A sum of squares for a cluster–Ising model on an open chain of four sites

Each site has a spin ½ with Pauli matrices X, Y, Z, and a string is a product of these. Enclose the lowest eigenvalue E₀ of
  (a) H = −X₁Z₂ − 2Z₁X₂Z₃ − 2Z₂X₃Z₄ − Z₃X₄ − 2X₁X₂ − X₂X₃ − 2X₃X₄
  (b) H = −4X₁Z₂ − 4Z₁X₂Z₃ − 4Z₂X₃Z₄ − 4Z₃X₄ + X₁X₂ + X₂X₃ + X₃X₄

Bounds are rounded outwards (lower ones down, upper ones up). Unless stated otherwise, percentages come from the rounded numbers as printed.

(a) Giving each term its own lowest eigenvalue, E₀ ≥ −11. The aim is to write the energy as a constant plus squares A†A, whose means cannot be negative. H is unchanged by the site permutation (1 4)(2 3). Average the ground state over the group that this generates, and write ≃ between operators that then have equal means. Then H ≃ −2X₁Z₂ − 4Z₁X₂Z₃ − 4X₁X₂ − X₂X₃. In A†A, two strings with real coefficients leave a cross term only if they commute, and a relative factor i reverses that. Take
  A₁ = 10 − 2X₁Z₂ − 5Z₂X₃Z₄ − 2X₁X₂ − X₂X₃ − 4X₃X₄ − 2iY₃
    A₁†A₁ = 154 − 40X₁Z₂ − 100Z₂X₃Z₄ − 40X₁X₂ − 20X₂X₃ − 80X₃X₄ + 20X₁X₃Z₄ + 16X₁Z₂X₃X₄ − 20Z₂Z₃Z₄ + 4X₁X₃ + 16X₁X₂X₃X₄ + 8X₂X₄ − 4X₂Z₃ − 16Z₃X₄ ≃ 154 − 56X₁Z₂ − 100Z₁X₂Z₃ − 120X₁X₂ − 20X₂X₃ + 20Z₁X₂X₄ + 16X₁Z₂X₃X₄ − 20Z₁Z₂Z₃ + 12X₁X₃ + 16X₁X₂X₃X₄ − 4Z₂X₃
  A₂ = 4Z₃X₄ − 4X₁X₂ + 4X₃X₄ − iY₂ − iX₂Y₃X₄ − 5Z₂Y₃Y₄
    A₂†A₂ = 75 − 32X₁X₂Z₃X₄ − 8X₂X₃ − 40Z₂X₃Z₄ − 32X₁X₂X₃X₄ − 8X₁Z₂ + 8X₂Z₃ + 40Z₂Z₃Z₄ + 10X₂Y₃Y₄ ≃ 75 − 32X₁Z₂X₃X₄ − 8X₂X₃ − 40Z₁X₂Z₃ − 32X₁X₂X₃X₄ − 8X₁Z₂ + 8Z₂X₃ + 40Z₁Z₂Z₃ + 10Y₁Y₂X₃
  A₃ = Z₁ − 4iY₂Z₄ + 3iZ₂Y₄ + 5iX₁Y₂X₃
    A₃†A₃ = 51 − 10Y₁Y₂X₃ − 24X₂X₄ − 40X₁X₃Z₄ ≃ 51 − 10Y₁Y₂X₃ − 24X₁X₃ − 40Z₁X₂X₄
Let W = 2A₁†A₁ + A₂†A₂ + A₃†A₃, and compare it with the energy term by term:
operator | coefficient in W | in 60H
X₁Z₂ | 2·(−56) − 8 = −120 | −120
Z₁X₂Z₃ | 2·(−100) − 40 = −240 | −240
X₁X₂ | 2·(−120) = −240 | −240
X₂X₃ | 2·(−20) − 8 = −48 | −60
Z₁X₂X₄ | 2·20 − 40 = 0 | 0
X₁Z₂X₃X₄ | 2·16 − 32 = 0 | 0
Z₁Z₂Z₃ | 2·(−20) + 40 = 0 | 0
X₁X₃ | 2·12 − 24 = 0 | 0
X₁X₂X₃X₄ | 2·16 − 32 = 0 | 0
Z₂X₃ | 2·(−4) + 8 = 0 | 0
Y₁Y₂X₃ | 10 − 10 = 0 | 0
1 | 2·154 + 75 + 51 = 434 | 0
So 60H ≃ W − 434 − 12X₂X₃. As ⟨W⟩ ≥ 0 and no string's mean exceeds 1 in size, E₀ ≥ (−434 − 12)/60 = −223/30 ≥ −7.4334.

For an upper bound, start from the state with X₁Z₂ = Z₁X₂Z₃ = Z₃X₄ = Z₂X₃Z₄ = 1. With c = cos θ and s = sin θ, U = exp(iθG/2) has U†PU = cP + i·sPG if P anticommutes with G. Apply U in turn for
  G = Y₃, c₁ = 12/13, s₁ = −5/13
  G = Y₂, c₂ = 12/13, s₂ = −5/13
Only products of the fixed strings have nonzero means in the starting state, so ⟨X₁Z₂⟩ = c₂ = 12/13, ⟨Z₁X₂Z₃⟩ = ⟨Z₂X₃Z₄⟩ = c₁c₂ = 144/169, ⟨Z₃X₄⟩ = c₁ = 12/13, ⟨X₁X₂⟩ = −s₂ = 5/13, ⟨X₂X₃⟩ = 0, ⟨X₃X₄⟩ = −s₁ = 5/13. This gives ⟨H⟩ = −12/13 − 2·(144/169) − 2·(144/169) − 12/13 − 2·(5/13) − 2·(5/13) = −1148/169 ≤ −6.7928.

Hence −7.4334 ≤ E₀ ≤ −6.7928, a gap of 9.4% of the trial energy's depth below the spectrum's mean (at 0). Numerically (uncertified) E₀ ≈ −7.1298, so the upper bound has 53% of the slack. Of the unrounded lower bound's slack in the ground state, in shares rounded to add up, the squares in turn hold 19%, 17%, 29%, and the leftover terms 35%.

(b) Term by term, E₀ ≥ −19. Average as before. Then H ≃ −8X₁Z₂ − 8Z₁X₂Z₃ + 2X₁X₂ + X₂X₃. Take
  A₁ = 6X₁Z₂ − X₂X₃ − Z₂X₃ − 6Z₂Y₃Y₄
    A₁² = 74 − 12X₁X₃ − 72X₁Y₃Y₄ + 12Y₂Z₃Y₄ ≃ 74 − 12X₁X₃ − 72Y₁Y₂X₄ + 12Y₁Z₂Y₃
  A₂ = 2X₁Z₂ − 12Z₁X₂Z₃ − iZ₁Y₃ − 2iZ₁X₂Y₃X₄ + 6Z₁X₂X₄ + 4Z₁Y₂Y₃Z₄
    A₂†A₂ = 205 − 48Y₁Y₂Z₃ − 4Y₁Z₂Y₃ + 24Y₁Y₂X₄ − 16Y₁X₂Y₃Z₄ + 24X₂X₃ + 48X₃X₄ − 144Z₃X₄ − 96Z₂X₃Z₄ + 4X₂X₄ + 48Z₂Y₃Y₄ ≃ 205 − 4Y₁Z₂Y₃ + 24Y₁Y₂X₄ − 16Y₁X₂Y₃Z₄ + 24X₂X₃ + 48X₁X₂ − 144X₁Z₂ − 96Z₁X₂Z₃ + 4X₁X₃
Let W = A₁² + 3A₂†A₂:
operator | in W | in 72H
X₁Z₂ | 3·(−144) = −432 | −576
Z₁X₂Z₃ | 3·(−96) = −288 | −576
X₁X₂ | 3·48 = 144 | 144
X₂X₃ | 3·24 = 72 | 72
X₁X₃ | −12 + 3·4 = 0 | 0
Y₁Y₂X₄ | −72 + 3·24 = 0 | 0
Y₁Z₂Y₃ | 12 + 3·(−4) = 0 | 0
Y₁X₂Y₃Z₄ | 3·(−16) = −48 | 0
1 | 74 + 3·205 = 689 | 0
So 72H ≃ W − 689 − 144X₁Z₂ − 288Z₁X₂Z₃ + 48Y₁X₂Y₃Z₄. Thus E₀ ≥ (−689 − 144 − 288 − 48)/72 = −1169/72 ≥ −16.2362.

For an upper bound, take the state with X₁Z₂ = Z₁X₂Z₃ = Z₃X₄ = Z₂X₃Z₄ = 1. Only products of the fixed strings have nonzero means, so ⟨X₁X₂⟩ = ⟨X₂X₃⟩ = ⟨X₃X₄⟩ = 0. This gives ⟨H⟩ = −4 − 4 − 4 − 4 = −16.

Hence −16.2362 ≤ E₀ ≤ −16, a gap of 1.5% of the trial energy's depth below the spectrum's mean (at 0). Numerically E₀ ≈ −16.1159, so the lower bound has 51% of the slack. The squares hold 13%, 44%, and the leftover terms 43%.